Two-sided Dirac bounds for a quark with scalar confinement

In the continuum in three dimensions (ħ = c = 1, unit mass), the radial Dirac equations are G′ + κG/r = (1 + S + E − V)F and F′ − κF/r = (1 + S − E + V)G, with V = −0.8/√(r² + 1) and S = 0.4r^(3/2). Bound the lowest level above −1 for κ = −3, κ = 2 and κ = −4. Errors are relative to E.

Bounds are rounded outwards (lower ones down, upper ones up). Errors come from the printed numbers.

Eliminating F shows that Q = ∫[(G′ + κG/r)²/(1 + S + E − V) + (1 + S − E + V)G²] dr vanishes on an eigenfunction. Its denominator is positive for E > −1, as V ≤ S. Completing the square with any guess y(r) for −F/G gives Q ≥ ∫(1 + y²)(L − E)G² dr, where L = V + ((1 + S)(1 − y²) + y′ − 2κy/r)/(1 + y²). So E ≥ inf L. Since Q falls as E rises, any G with Q < 0 at a trial energy puts a level below it (Talman's minimax). Averages are taken in G². From a simple start, and with coefficients from convex optimization, each step adds the term that does best and can be rounded and proved in interval arithmetic, with near ties going to the shorter formula. A few of the others, picked by rank, are compared with it, using unrounded and uncertified optima. The tables give L at a few radii, the lower bound's error, and the time to round and prove it. Errors are measured from the middle of a validated node count's interval.

Take κ = −3.
1. With y = 0.4, L = V + (0.84(1 + S) + 2.4/r)/1.16 ≥ 2.17, tightest at r ≈ 1.7.
2. Adding r/(25 + r²) removes 98% of the error. That gain would be 97% as large with r e^(−0.2r) and 35% with r/(0.5 + r). With y = 0.053 + 5.48r/(25 + r²), y′ + 6y/r = 0.318/r + 27.4(35 + r²)/(25 + r²)² and L ≥ 2.311, tightest at r ≈ 1.2 and 2.2.
3. Adding r/(5 + r) removes 36% of the error. That gain would be 78% as large with r e^(−5r) and 15% with r e^(−r). With y = 0.042 + 3r/(25 + r²) + 0.6418r/(5 + r), y′ + 6y/r = 0.252/r + 15(35 + r²)/(25 + r²)² + 0.6418(35 + 6r)/(5 + r)² and L ≥ 2.3122, tightest at r ≈ 1.3 and 2.4.
4. Adding r e^(−0.2r) removes 86% of the error. That gain would be 95% as large with r/√(1 + r²) and 54% with r/(1 + r²). The constant drops out. With y = −1.24r/(25 + r²) + r/(5 + r) + 0.17267r e^(−0.2r), y′ + 6y/r = −6.2(35 + r²)/(25 + r²)² + (35 + 6r)/(5 + r)² + 0.034534(35 − r)e^(−0.2r) and L ≥ 2.31407, tightest at r ≈ 1.1 and 2.1.
A node count gives 2.314370 < E < 2.314371.
step | L(0.8) | L(1.3) | L(1.8) | L(2.3) | L(3) | error | time
1 | 2.89 | 2.26 | 2.18 | 2.32 | 2.67 | 6.2% | 20 ms
2 | 2.3316 | 2.3115 | 2.3126 | 2.3117 | 2.3414 | 0.15% | 0.1 s
3 | 2.3357 | 2.3122 | 2.3138 | 2.3124 | 2.3189 | 0.094% | 0.3 s
4 | 2.31600 | 2.31418 | 2.31417 | 2.31418 | 2.31639 | 0.013% | 0.3 s
G = r³ e^(−2r) has ⟨V + S⟩ ≈ 0.55372 and ⟨2²/(3.396 + S − V)⟩ ≈ 0.84152, whose sum is below 1.396, so E ≤ 2.396 (3.5%). G = r³ e^(−6.63√(r² + 36)) has ⟨V + S⟩ ≈ 0.5553509 and ⟨(6.63r/√(36 + r²))²/(3.31458 + S − V)⟩ ≈ 0.7592223, whose sum is below 1.31458, so E ≤ 2.31458 (0.0091%). The Schrödinger equation gives about 3.171, rest mass included, which these bounds exclude even without the node count.

Take κ = 2.
1. With y = −1.24/r + 0.5, y′ − 4y/r = 6.2/r² − 2/r and L ≥ 2.21, tightest at r ≈ 1.7.
2. Adding r/(25 + r²) removes 99% of the error. That gain would be 99.8% as large with e^(−0.5r). With y = −1.196/r + 0.049 + 6.654r/(25 + r²), y′ − 4y/r = 5.98/r² − 0.196/r − 33.27(15 + r²)/(25 + r²)² and L ≥ 2.3791, tightest at r ≈ 1.2 and 2.1.
3. Adding 1/(5 + r) removes 42% of the error. That gain would be 65% as large with r/(1 + r²). With y = −1.196/r + 0.6 + 4.48r/(25 + r²) − 2.7985/(5 + r), y′ − 4y/r = 5.98/r² − 2.4/r − 22.4(15 + r²)/(25 + r²)² + 13.9925(4 + r)/(r(5 + r)²) and L ≥ 2.38, tightest at r ≈ 1.4 and 2.4.
A node count gives 2.381236 < E < 2.381237.
step | L(0.6) | L(1.1) | L(1.6) | L(2.2) | L(3) | error | time
1 | 2.84 | 2.47 | 2.22 | 2.33 | 2.80 | 7.2% | 0.1 s
2 | 2.3880 | 2.3795 | 2.3801 | 2.3793 | 2.4101 | 0.090% | 0.2 s
3 | 2.3890 | 2.3813 | 2.3804 | 2.3804 | 2.3867 | 0.052% | 0.6 s
G = r³ e^(−2r) has ⟨V + S⟩ ≈ 0.55372 and ⟨(5/r − 2)²/(3.458 + S − V)⟩ ≈ 0.90407, whose sum is below 1.458, so E ≤ 2.458 (3.2%). G = r³ e^(−0.522r²) has ⟨V + S⟩ ≈ 0.5579820 and ⟨(5/r − 1.044r)²/(3.38151 + S − V)⟩ ≈ 0.8235245, whose sum is below 1.38151, so E ≤ 2.38151 (0.011%).

Take κ = −4.
1. With y = 0.4, L = V + (0.84(1 + S) + 3.2/r)/1.16 ≥ 2.56, tightest at r ≈ 1.9.
2. Adding r/(25 + r²) removes 96% of the error. That gain would be 96% as large with r/√(25 + r²). With y = 0.037 + 5.3r/(25 + r²), y′ + 8y/r = 0.296/r + 5.3(225 + 7r²)/(25 + r²)² and L ≥ 2.6773, tightest at r ≈ 2.2.
3. Adding r/(5 + r) removes 86% of the error. That gain would be 84% as large with e^(−0.2r). With y = 0.023 + 1.5r/(25 + r²) + 0.9708r/(5 + r), y′ + 8y/r = 0.184/r + 1.5(225 + 7r²)/(25 + r²)² + 0.9708(45 + 8r)/(5 + r)² and L ≥ 2.68171, tightest at r ≈ 1.4 and 2.4.
A node count gives 2.6824450 < E < 2.6824451.
step | L(1) | L(1.5) | L(2) | L(2.5) | L(3) | error | time
1 | 3.21 | 2.65 | 2.56 | 2.68 | 2.90 | 4.6% | 20 ms
2 | 2.6798 | 2.6815 | 2.6787 | 2.6798 | 2.7068 | 0.19% | 0.1 s
3 | 2.68865 | 2.68178 | 2.68212 | 2.68174 | 2.68425 | 0.027% | 0.4 s
G = r⁴ e^(−2.2r) has ⟨V + S⟩ ≈ 0.84579 and ⟨2.2²/(3.759 + S − V)⟩ ≈ 0.91262, whose sum is below 1.759, so E ≤ 2.759 (2.9%). G = r⁴ e^(−0.523r²) has ⟨V + S⟩ ≈ 0.80406864 and ⟨(1.046r)²/(3.68254 + S − V)⟩ ≈ 0.87846851, whose sum is below 1.68254, so E ≤ 2.68254 (0.0035%).

Without the node counts, the best bounds above put E(2) − E(−3) between 0.0654 and 0.0675, which fixes the sign of this spin–orbit splitting, and E(−4) − E(2) between 0.3002 and 0.3026.